Which occupied and virtual blocks of T1 and T2 matter: 8 electrons in 7 orbitals of [O=CH···H···AlH₂]⁻ with H1 1.50 Å from C and 1.67 Å from Al

The reacting complex [O=CH···H···AlH₂]⁻, with H1 1.50 Å from C and 1.67 Å from Al, in a straight line. It lies in the xy plane. Bond lengths in Å: Al–H7 1.55. We keep 8 electrons in 7 localized RHF/6-31G orbitals, and freeze the other 24. Filled in the mean field: 1 = σ(Al–H7), 2 = σ(H1–Al), 3 = p(O), 4 = σ(H1–C). Empty: 5 = pz(Al), 6 = σ*(Al–H7), 7 = σ*(C–H1–Al).

H = Σ h_pq E_pq + ½ Σ (pq|rs)(E_pq E_rs − δ_qr E_ps), where E_pq = a_p†a_q + b_p†b_q, and a and b annihilate up and down electrons. Our bounds are for this finite model, defined by these rounded integrals, with h_pq = h_qp, (pq|rs) = (qp|rs) = (rs|pq) and all others zero. Repulsion integrals under 10 were replaced by their mean field. All energies are in millihartree.
h11 = −1855, h22 = −2065, h33 = −2231, h44 = −2475, h55 = −1473, h66 = −1303, h77 = −1740, h12 = −85, h13 = −2, h14 = 46, h16 = 47, h17 = −66, h23 = 59, h24 = −220, h26 = −68, h27 = 238, h34 = −104, h37 = −16, h46 = 18, h47 = −50, h67 = −51
(11|11) = 533, (11|22) = 243, (11|33) = 119, (11|44) = 157, (11|55) = 271, (11|66) = 446, (11|77) = 208, (22|22) = 429, (22|33) = 177, (22|44) = 306, (22|55) = 293, (22|66) = 269, (22|77) = 404, (33|33) = 740, (33|44) = 305, (33|55) = 130, (33|66) = 125, (33|77) = 246, (44|44) = 630, (44|55) = 188, (44|66) = 175, (44|77) = 463, (55|55) = 312, (55|66) = 278, (55|77) = 243, (66|66) = 413, (66|77) = 228, (77|77) = 533
(15|15) = 16, (16|16) = 112, (24|24) = 18, (25|25) = 39, (26|26) = 22, (27|27) = 83, (37|37) = 14, (47|47) = 96, (56|56) = 21, (57|57) = 12
(11|12) = 19, (11|14) = 10, (11|16) = −120, (11|17) = −11, (11|26) = 34, (11|27) = 29, (11|46) = −16, (11|47) = −28, (11|67) = 23, (22|14) = −11, (22|16) = 28, (22|17) = 23, (22|23) = −13, (22|24) = 30, (22|27) = −40, (22|37) = 24, (22|47) = −61, (33|27) = −37, (33|34) = 19, (33|37) = −67, (33|47) = 51, (44|14) = −11, (44|16) = 14, (44|17) = 21, (44|23) = −13, (44|24) = 25, (44|27) = −104, (44|37) = 17, (44|46) = 13, (44|47) = 93, (55|12) = 10, (55|16) = 23, (55|26) = 11, (55|27) = 27, (55|37) = 12, (55|47) = −31, (66|12) = 12, (66|16) = −88, (66|26) = 20, (66|27) = 27, (66|37) = 11, (66|46) = −11, (66|47) = −29, (66|67) = 15, (77|12) = −10, (77|14) = −14, (77|16) = 20, (77|17) = 29, (77|23) = −20, (77|24) = 54, (77|27) = −128, (77|37) = 31, (77|47) = −42
(12|26) = 11, (12|27) = 11, (15|25) = 12, (15|56) = 16, (16|17) = 10, (16|67) = −10, (17|27) = −10, (24|27) = −33, (24|47) = −26, (25|56) = 14, (25|57) = 20, (26|67) = 11, (27|37) = −11, (27|47) = 19, (37|47) = −10

We want the energy E of the lowest singlet to within 0.2, using only some blocks of the three-index conditions. A block takes each factor from one class of the mean field's orbitals: occupied (o), {1,2,3,4}; virtual (v), {5,6,7}. The variational 2-RDM (two-electron reduced density matrix) lower bound, or bootstrap, is a semidefinite program. Its unknowns are the one- and two-body moments (expectation values), and it minimizes ⟨H⟩ under conditions that the true state meets. The moments that it finds, the minimizer, need not be those of any state. They can be taken real, and averaged over spin rotations and the changes of orbitals' signs that leave H unchanged. We start with the sum rules ⟨N⟩ = 8, ⟨E_pq N⟩ = 8⟨E_pq⟩ and ⟨S²⟩ = 0, and with ⟨O†O⟩ ≥ 0 for every O that removes two electrons (the P condition), adds two (Q) or moves one (G). At each step we try further conditions, shortlist them, and from that list keep the cheapest that meets the target, or else the cheapest that gains at least two thirds as much as the best. A new block can be a matrix of its own, or share one with other blocks, which adds the entries between them. If it joins the last matrix that we kept, we count only the rise in cost.

For orbital 1, say, α1 = a1†a1, β1 = b1†b1, α1′ = 1 − α1, n1 = E11, m1 = 2 − n1, S1 is its spin, and z1 and d1 project on zero and double occupation. A configuration lists the number of electrons in each orbital. The upper bound comes from a trial state, here the lowest singlet eigenvector, at −9755.597. Its main configurations, with their weights rounded down, are 2222000 96.9%, 0222020 0.94%, 2022200 0.87%, 2220002 0.37%, 2022002 0.34%, 2121200 0.18%. Numbers are computed in floating point unless they are called proved. Proved bounds are rounded outwards. Unproved energies and gains can be off by 1 in their last digit, as we round them so that they add up. Working uses the printed numbers, an expectation value given without working uses the unrounded moments, and a 0 may be a small number rounded.

Step 1. P, Q and G give −9760.776, which leaves a gap of 5.179. We show a few of the moments, rounded, in units of 10⁻⁴. We mostly pick ones that differ a lot from the trial state's, or that a test below depends on.
moment | meaning | trial state | minimizer
n5 | electrons in pz(Al) | 236 | 752
m1m2 | holes in σ(Al–H7) times holes in σ(H1–Al) | 13 | 292
m1n5 | holes in σ(Al–H7) times electrons in pz(Al) | 22 | 320
m1n6 | holes in σ(Al–H7) times electrons in σ*(Al–H7) | 394 | 501
S4·S5 | spin correlation of σ(H1–C) and pz(Al) | 0 | −117
E21 | an electron from σ(Al–H7) to σ(H1–Al) | 6 | 98
E42 | an electron from σ(H1–Al) to σ(H1–C) | 48 | 249
Against the trial state, the minimizer changes the terms of H that move no electrons by +19.54. Among the others, it saves most on moving an electron from σ(H1–Al) to σ(H1–C) (−6.48), then an electron from σ(H1–Al) to σ*(C–H1–Al) (−3.18), then a pair from σ(Al–H7) to σ*(Al–H7) (−2.01).
With K = n5 + n6 + n7 electrons excited, ⟨K(K − 1)⟩/⟨K⟩ would be 1 for double excitations alone. It is 1.04 in the trial state and 1.73 in the minimizer, whose excitations come in larger bunches.

To find the numbered tests, we scan thousands of simple three-index inequalities at the minimizer, and pick a few that it breaks, favouring short ones with a large estimated gain.

Erdahl's T1 condition is ⟨O†O + OO†⟩ ≥ 0 for any sum O of products of three annihilators. The three-body terms cancel.
(1) This tests the spins and occupations of σ(Al–H7), pz(Al) and σ*(Al–H7) with the T1 operators u = a1b5a6 and v = b1a5a6, writing (u,v) for ⟨u†v + vu†⟩.
(u,u) = ⟨α1β5α6 + α1′β5′α6′⟩ = ⟨½ m1 − ¼ m1n5 − ¼ m1n6 + ¼ n5n6 − ⅓ S1·S5 + ⅓ S1·S6 − ⅓ S5·S6⟩ = ½(297) − ¼(320) − ¼(501) + ¼(143) − ⅓(−38) + ⅓(−1) − ⅓(4) = −10, which is already impossible
(v,v) = ⟨β1α5α6 + β1′α5′α6′⟩ = ⟨½ m1 − ¼ m1n5 − ¼ m1n6 + ¼ n5n6 − ⅓ S1·S5 − ⅓ S1·S6 + ⅓ S5·S6⟩ = ½(297) − ¼(320) − ¼(501) + ¼(143) − ⅓(−38) − ⅓(−1) + ⅓(4) ≈ −6.7, which is already impossible
(u,v) = ⟨−a1†b5†b1a5⟩ = ⟨⅔ S1·S5⟩ = ⅔(−38) ≈ −25.3
For O = u + v, (O,O) = −10 + (−6.7) + 2(−25.3) ≈ −67, which is impossible. The trial state gives 4.3.

T2 is like T1, but for products of a creator followed by two annihilators.
(2) This tests the amplitude for moving an electron from σ(Al–H7) to σ(H1–Al) with the T2 operators u = b2†a1b6, v = b2†a2b6 and w = b1†a2b6.
(u,u) = ⟨α1β2′β6 + α1′β2β6′⟩ = ⟨½ m1 − ¼ m1m2 − ¼ m1n6 + ¼ m2n6 + ⅓ S1·S2 − ⅓ S1·S6 − ⅓ S2·S6⟩ = ½(297) − ¼(292) − ¼(501) + ¼(164) + ⅓(2) − ⅓(−1) − ⅓(−3) = −6.75, which is already impossible
(v,v) = ⟨α2β2′β6 + α2′β2β6′⟩ = ⟨½ m2 − z2 − ⅔ S2·S6⟩ = ½(600) − 221 − ⅔(−3) = 81
(w,w) = ⟨β1′α2β6 + β1α2′β6′⟩ = ⟨½ m2 − ¼ m1m2 + ¼ m1n6 − ¼ m2n6 + ⅓ S1·S2 − ⅓ S1·S6 − ⅓ S2·S6⟩ = ½(600) − ¼(292) + ¼(501) − ¼(164) + ⅓(2) − ⅓(−1) − ⅓(−3) ≈ 313
(u,v) = ⟨−a2†a1 + a2†a1β2′ + a2†a1β6⟩ = ⟨−½ E21 + ½ m2E21 + ⅓ E21n6 + ⅙ E61E26⟩ = −½(98) + ½(−4) + ⅓(25) + ⅙(−18) ≈ −46
(u,w) = ⟨−a2†b2†b1a1⟩ = ⟨−½ E21²⟩ = −½(115) = −57.5
(v,w) = ⟨b2†b1α2′ − b2†b1β6⟩ = ⟨½ m2E21 − ⅙ E21n6 + ⅙ E61E26⟩ = ½(−4) − ⅙(25) + ⅙(−18) ≈ −9.2
For O = 5u + 2v + w, (O,O) = 25(−6.75) + 4(81) + 313 + 20(−46) + 10(−57.5) + 4(−9.2) ≈ −1064, which is impossible. The trial state gives 160.

A condition's cost is its number of Lagrange multipliers: one for an equation or inequality, and r(r + 1)/2 for each spin block with r rows, which makes 3724 for P, Q and G. Its least eigenvalue is that of its matrix at the current minimizer, in the moments' units, with a row for each distinct product of operators. Its gain is the rise in the bound when we add it and solve again.
condition | cost | least eigenvalue | gain
T1 on ooo | 220 | 9405 | 0.000
T1 on oov | 1347 | −52 | 1.483
T1 on ovv | 744 | −42 | 1.249
T1 on vvv | 37 | 9391 | 0.000
T2 on o†oo | 2380 | −26 | 0.504
T2 on o†ov | 5832 | −45 | 1.258
T2 on o†vv | 744 | 9367 | 0.000
T2 on v†oo | 1347 | 9371 | 0.000
T2 on v†ov | 3294 | −43 | 0.543
T2 on v†vv | 423 | −15 | 0.028
We keep T1 on ovv, and the gap falls to 3.930.

Step 2.
moment | meaning | trial state | minimizer
n5 | electrons in pz(Al) | 236 | 622
m2n7 | holes in σ(H1–Al) times electrons in σ*(C–H1–Al) | 152 | 336
S4·S5 | spin correlation of σ(H1–C) and pz(Al) | 0 | −89
E42 | an electron from σ(H1–Al) to σ(H1–C) | 48 | 190
E72n5 | an electron from σ(H1–Al) to σ*(C–H1–Al), times electrons in pz(Al) | −10 | −140
⟨K(K − 1)⟩/⟨K⟩ is 2.05, against 1.04 in the trial state.

(3) This tests the amplitude for moving an electron from σ(H1–Al) to σ*(C–H1–Al) with the T2 operators u = b7†b5a7, v = b7†a2b5 and w = b7†a1b5.
(u,u) = ⟨β5α7β7′ + β5′α7′β7⟩ = ⟨½ n7 − d7 − ⅔ S5·S7⟩ = 7
(v,v) = ⟨α2β5β7′ + α2′β5′β7⟩ = ⟨½ n5 − ¼ m2n5 + ¼ m2n7 − ¼ n5n7 − ⅓ S2·S5 + ⅓ S2·S7 − ⅓ S5·S7⟩ = 153
(w,w) = ⟨α1β5β7′ + α1′β5′β7⟩ = ⟨½ n5 − ¼ m1n5 + ¼ m1n7 − ¼ n5n7 − ⅓ S1·S5 + ⅓ S1·S7 − ⅓ S5·S7⟩ = 209
(u,v) = ⟨−a7†a2β5 + a7†a2β7⟩ = ⟨½ E72n7 − ⅓ E72n5 − ⅙ E52E75⟩ = 55
(u,w) = ⟨−a7†a1β5 + a7†a1β7⟩ = ⟨½ E71n7 − ⅓ E71n5 − ⅙ E51E75⟩ = −52
(v,w) = ⟨a2†a1β5 − a2†a1β7⟩ = ⟨⅓ E21n5 − ⅓ E21n7 + ⅙ E51E25 − ⅙ E71E27⟩ = 2
For O = 6u − 2v + w, (O,O) = 36(7) + 4(153) + 209 − 24(55) + 12(−52) − 4(2) = −879, which is impossible. The trial state gives 375.

(4) This tests the amplitude for moving an electron from σ(H1–Al) to σ*(C–H1–Al) with the T1 operators u = a2a4b7, v = a4a5b5 and w = a4a7b7.
(u,u) = ⟨α2α4β7 + α2′α4′β7′⟩ = ⟨½ n7 + ¼ m2m4 − ¼ m2n7 − ¼ m4n7 + ⅓ S2·S4 − ⅓ S2·S7 − ⅓ S4·S7⟩ = ½(213) + ¼(211) − ¼(336) − ¼(281) + ⅓(−12) − ⅓(−2) − ⅓(1) ≈ 1.3
(v,v) = ⟨α4α5β5 + α4′α5′β5′⟩ = ⟨½ m4 + d5 − ½ m4n5⟩ = ½(265) + 185 − ½(347) = 144
(w,w) = ⟨α4α7β7 + α4′α7′β7′⟩ = ⟨½ m4 + d7 − ½ m4n7⟩ = ½(265) + 102 − ½(281) = 94
(u,v) = ⟨−a5†b5†b7a2⟩ = ⟨−½ E52E57⟩ = −½(−38) = 19
(u,w) = ⟨a7†a2α4′ − a7†a2β7⟩ = ⟨−½ E72n7 + ⅙ E72m4 + ⅙ E74E42⟩ = −½(6) + ⅙(−92) + ⅙(−51) ≈ −26.8
(v,w) = ⟨a7†b7†b5a5⟩ = ⟨½ E75²⟩ = ½(86) = 43
For O = 4u − v + w, (O,O) = 16(1.3) + 144 + 94 − 8(19) + 8(−26.8) − 2(43) ≈ −194, which is impossible. The trial state gives 98.

From here on we list a block on its own only if its least eigenvalue is negative, and among the six lowest for single blocks. We try only a few shared matrices: up to five that add a block to the last matrix that we kept and, from step 3, up to two that pair new blocks of the other type, T1 or T2. Where there are more to choose from, we compare their least eigenvalues, and favour low ones. We solve with 12 conditions, and list 7.
condition | cost | least eigenvalue | gain
T1 on oov | 1347 | −21 | 0.433
T2 on o†oo | 2380 | −19 | 0.177
T2 on o†ov | 5832 | −16 | 0.406
T2 on v†ov | 3294 | −3.6 | 0.010
T1 on ovv and ooo in one matrix | 988 | −55 | 1.080
T1 on ovv and oov in one matrix | 3291 | −53 | 1.998
T1 on ovv and vvv in one matrix | 337 | −1.8 | 0.040
The last addition has cut the gain of T2 on v†ov from 0.543 to 0.010. We keep T1 on ovv and oov in one matrix, and the gap falls to 1.932.

Step 3.
moment | meaning | trial state | minimizer
m1m2 | holes in σ(Al–H7) times holes in σ(H1–Al) | 13 | 318
m2n6 | holes in σ(H1–Al) times electrons in σ*(Al–H7) | 19 | 308
n5n6 | electrons in pz(Al) times electrons in σ*(Al–H7) | 6 | 296
E42 | an electron from σ(H1–Al) to σ(H1–C) | 48 | 95
E51E52 | electrons from σ(Al–H7) to pz(Al) and from σ(H1–Al) to pz(Al) | −221 | −635
⟨K(K − 1)⟩/⟨K⟩ is 2.16, against 1.04 in the trial state.

(5) This tests the amplitude for moving a pair from σ(H1–Al) to pz(Al) with the T2 operators u = b1†a1a5, v = b2†a1a5 and w = b5†a1a2.
(u,u) = ⟨α1β1′α5 + α1′β1α5′⟩ = ⟨½ m1 − z1 + ⅔ S1·S5⟩ = 2
(v,v) = ⟨α1β2′α5 + α1′β2α5′⟩ = ⟨½ m1 − ¼ m1m2 − ¼ m1n5 + ¼ m2n5 + ⅓ S1·S2 + ⅓ S1·S5 + ⅓ S2·S5⟩ = 93
(w,w) = ⟨α1α2β5′ + α1′α2′β5⟩ = ⟨1 − ½ m1 − ½ m2 − ½ n5 + ¼ m1m2 + ¼ m1n5 + ¼ m2n5 + ⅓ S1·S2 + ⅓ S1·S5 + ⅓ S2·S5⟩ = 9806
(u,v) = ⟨b2†b1α1′ − b2†b1α5⟩ = ⟨½ E21m1 − ⅓ E21n5 − ⅙ E51E25⟩ = 4
(u,w) = ⟨−a5†b5†b1a2⟩ = ⟨−½ E51E52⟩ = 317
(v,w) = ⟨−a5†b5†b2a2⟩ = ⟨−½ E52²⟩ = 970
For O = 9u + 7v − w, (O,O) = 81(2) + 49(93) + 9806 + 126(4) − 18(317) − 14(970) = −4257, which is impossible. The trial state gives 6849.

T2′ extends T2 by letting each of its two squares add its own single annihilators, on any of the same orbitals, to O.
(6) This tests the amplitude for moving a pair from σ(Al–H7) to σ*(Al–H7) with the T2′ operators u = β6a6, v = m2a6 and w = E61a1.
(u,u) = ⟨α6β6 + α6′β6⟩ = ⟨½ n6⟩ = ½(224) = 112
(v,v) = ⟨m2 + 2 z2⟩ = 369 + 2(157) = 683
(w,w) = ⟨1 − m1 − ½ n6 + z1 + ½ m1n6⟩ = 10000 − 238 − ½(224) + 111 + ½(434) = 9978
(u,v) = ⟨½ m2n6⟩ = ½(308) = 154
(u,w) = ⟨½ E61²⟩ = ½(−2032) = −1016
(v,w) = 0
For O = 10u − 2v + w, (O,O) = 100(112) + 4(683) + 9978 − 40(154) + 20(−1016) − 4(0) = −2570, which is impossible. The trial state gives 2444.

We solve with 12 conditions, and list 7.
condition | cost | least eigenvalue | gain
T2 on o†oo | 2380 | −5.9 | 0.104
T2 on o†ov | 5832 | −6.8 | 0.106
T2 on v†ov | 3294 | −1.6 | 0.003
T1 on ovv, oov and ooo in one matrix | 2020 | −61 | 0.986
T1 on ovv, oov and vvv in one matrix | 739 | −54 | 1.064
T2 on o†vv and v†ov in one matrix | 7062 | −62 | 0.439
T2 on o†ov and v†oo in one matrix | 12651 | −58 | 0.737
We keep T1 on ovv, oov and vvv in one matrix, and the gap falls to 0.868.

Step 4.
moment | meaning | trial state | minimizer
m1m2 | holes in σ(Al–H7) times holes in σ(H1–Al) | 13 | 154
m1n5 | holes in σ(Al–H7) times electrons in pz(Al) | 22 | 157
m2n6 | holes in σ(H1–Al) times electrons in σ*(Al–H7) | 19 | 144
E42 | an electron from σ(H1–Al) to σ(H1–C) | 48 | 72
E72 | an electron from σ(H1–Al) to σ*(C–H1–Al) | 10 | 72
Against the trial state, the minimizer changes the terms of H that move no electrons by +3.68. Among the others, it saves most on moving an electron from σ(H1–Al) to σ(H1–C) (−0.78), then an electron from σ(H1–Al) to σ*(C–H1–Al) (−0.52), then a pair from σ(Al–H7) to σ*(Al–H7) (−0.47).
⟨K(K − 1)⟩/⟨K⟩ is 1.60, against 1.04 in the trial state.

We solve with 10 conditions, and list 6.
condition | cost | least eigenvalue | gain
T2 on o†oo | 2380 | −3.7 | 0.040
T2 on o†ov | 5832 | −1.7 | 0.008
T2 on v†ov | 3294 | −1.1 | 0.003
T1 on ovv, oov, vvv and ooo in one matrix | 2184 | −11 | 0.331
T2 on o†vv and v†ov in one matrix | 7062 | −6.3 | 0.021
T2 on o†oo and o†ov in one matrix | 15508 | −6.1 | 0.120
We keep T1 on ovv, oov, vvv and ooo in one matrix, and the gap falls to 0.537.

Step 5. The unit is now 10⁻⁵.
moment | meaning | trial state | minimizer
z1 | σ(Al–H7) empty | 1012 | 1083
m1m2 | holes in σ(Al–H7) times holes in σ(H1–Al) | 133 | 1347
n5n6 | electrons in pz(Al) times electrons in σ*(Al–H7) | 57 | 1121
E21 | an electron from σ(Al–H7) to σ(H1–Al) | 61 | 289
E42 | an electron from σ(H1–Al) to σ(H1–C) | 476 | 631
⟨K(K − 1)⟩/⟨K⟩ is 1.56, against 1.04 in the trial state.

(7) This tests the amplitude for moving an electron from σ(Al–H7) to σ(H1–Al) with the T2 operators u = b1†a1a2, v = b1†a1a4 and w = b2†a1a2.
(u,u) = ⟨α1β1′α2 + α1′β1α2′⟩ = ⟨½ m1 − z1 + ⅔ S1·S2⟩ = ½(2270) − 1083 + ⅔(−58) ≈ 13.3
(v,v) = ⟨α1β1′α4 + α1′β1α4′⟩ = ⟨½ m1 − z1 + ⅔ S1·S4⟩ = ½(2270) − 1083 + ⅔(4) ≈ 55
(w,w) = ⟨α1α2β2′ + α1′α2′β2⟩ = ⟨½ m2 − z2 + ⅔ S1·S2⟩ = ½(3050) − 1354 + ⅔(−58) ≈ 132
(u,v) = ⟨−a4†a2α1′ + a4†a2β1′⟩ = ⟨⅙ E42m1 − ⅓ E41E12⟩ = ⅙(116) − ⅓(29) ≈ 9.7
(u,w) = ⟨−b2†b1 + b2†b1α1′ + b2†b1α2′⟩ = ⟨−½ E21 + ½ m2E21 + ½ E21m1⟩ = −½(289) + ½(38) + ½(156) = −47.5
(v,w) = ⟨−a4†b2†b1a2⟩ = ⟨⅙ E41m2 − ⅓ E42E21⟩ = ⅙(27) − ⅓(−82) ≈ 32
For O = 3u − v + w, (O,O) = 9(13.3) + 55 + 132 − 6(9.7) + 6(−47.5) − 2(32) = −100.5, which is impossible. The trial state gives 130.

We solve with 8 conditions, and list 5.
condition | cost | least eigenvalue | gain
T2 on o†oo | 2380 | −29 | 0.036
T2 on o†ov | 5832 | −13 | 0.007
T2 on v†ov | 3294 | −12 | 0.005
T2 on o†vv and v†ov in one matrix | 7062 | −68 | 0.021
T2 on o†oo and o†vv in one matrix | 5716 | −54 | 0.063
We keep T2 on o†oo and o†vv in one matrix, and the gap falls to 0.474.

Step 6. The unit is now 10⁻⁴.
moment | meaning | trial state | minimizer
m1m2 | holes in σ(Al–H7) times holes in σ(H1–Al) | 13 | 103
m1n5 | holes in σ(Al–H7) times electrons in pz(Al) | 22 | 117
n5n6 | electrons in pz(Al) times electrons in σ*(Al–H7) | 6 | 87
E42 | an electron from σ(H1–Al) to σ(H1–C) | 48 | 67
E61² | a pair from σ(Al–H7) to σ*(Al–H7) | −1955 | −1983
⟨K(K − 1)⟩/⟨K⟩ is 1.40, against 1.04 in the trial state.

We solve with 8 conditions, and list 6.
condition | cost | least eigenvalue | gain
T2 on o†ov | 5832 | −0.24 | 0.001
T2 on v†ov | 3294 | −0.39 | 0.001
T2 on o†oo, o†vv and o†ov in one matrix | 17160 | −4.1 | 0.106
T2 on o†oo, o†vv and v†oo in one matrix | 6795 | −0.72 | 0.025
T2 on o†oo, o†vv and v†ov in one matrix | 11790 | −11 | 0.206
T2 on o†oo, o†vv and v†vv in one matrix | 3447 | −0.17 | 0.003
We keep T2 on o†oo, o†vv and v†ov in one matrix, and the gap falls to 0.268.

Step 7.
moment | meaning | trial state | minimizer
n5 | electrons in pz(Al) | 236 | 261
m1n5 | holes in σ(Al–H7) times electrons in pz(Al) | 22 | 53
n5n6 | electrons in pz(Al) times electrons in σ*(Al–H7) | 6 | 32
E42 | an electron from σ(H1–Al) to σ(H1–C) | 48 | 56
E52² | a pair from σ(H1–Al) to pz(Al) | −1881 | −1920
Against the trial state, the minimizer changes the terms of H that move no electrons by +1.242. Among the others, it saves most on moving an electron from σ(H1–Al) to σ(H1–C) (−0.274), then a pair from σ(H1–Al) to pz(Al) (−0.151), then an electron from σ(H1–Al) to σ*(C–H1–Al) (−0.144).

We solve with 6 conditions, and list 3.
condition | cost | least eigenvalue | gain
T2 on o†oo, o†vv, v†ov and o†ov in one matrix | 25800 | −6.6 | 0.163
T2 on o†oo, o†vv, v†ov and v†oo in one matrix | 10899 | −0.35 | 0.013
T2 on o†oo, o†vv, v†ov and v†vv in one matrix | 5715 | −0.93 | 0.043
We keep T2 on o†oo, o†vv, v†ov and o†ov in one matrix, and the gap falls to 0.105.

These seven additions cost 50264, and meet the target. Leaving out each matrix in turn would lose 0.130 and 0.432. For comparison, P, Q and G would leave 0.537 with all of T1 at a cost of 6958, or 0.020 with all of T2′ at a cost of 74781.

For the conditions that we kept, the Lagrange multipliers write H as a constant plus terms with nonnegative expectation values (a sum-of-squares certificate, too long to print). Rounding them and the trial state, checking in exact arithmetic and rounding the result outwards proves −9755.703 ≤ E ≤ −9755.597.
Evaluating the certificate in the trial state shows where the remaining gap is, rounded so as to add up: 0.009 in P, 0.007 in Q, 0.015 in G, 0.028 in T1 on ovv, oov, vvv and ooo in one matrix and 0.046 in T2 on o†oo, o†vv, v†ov and o†ov in one matrix.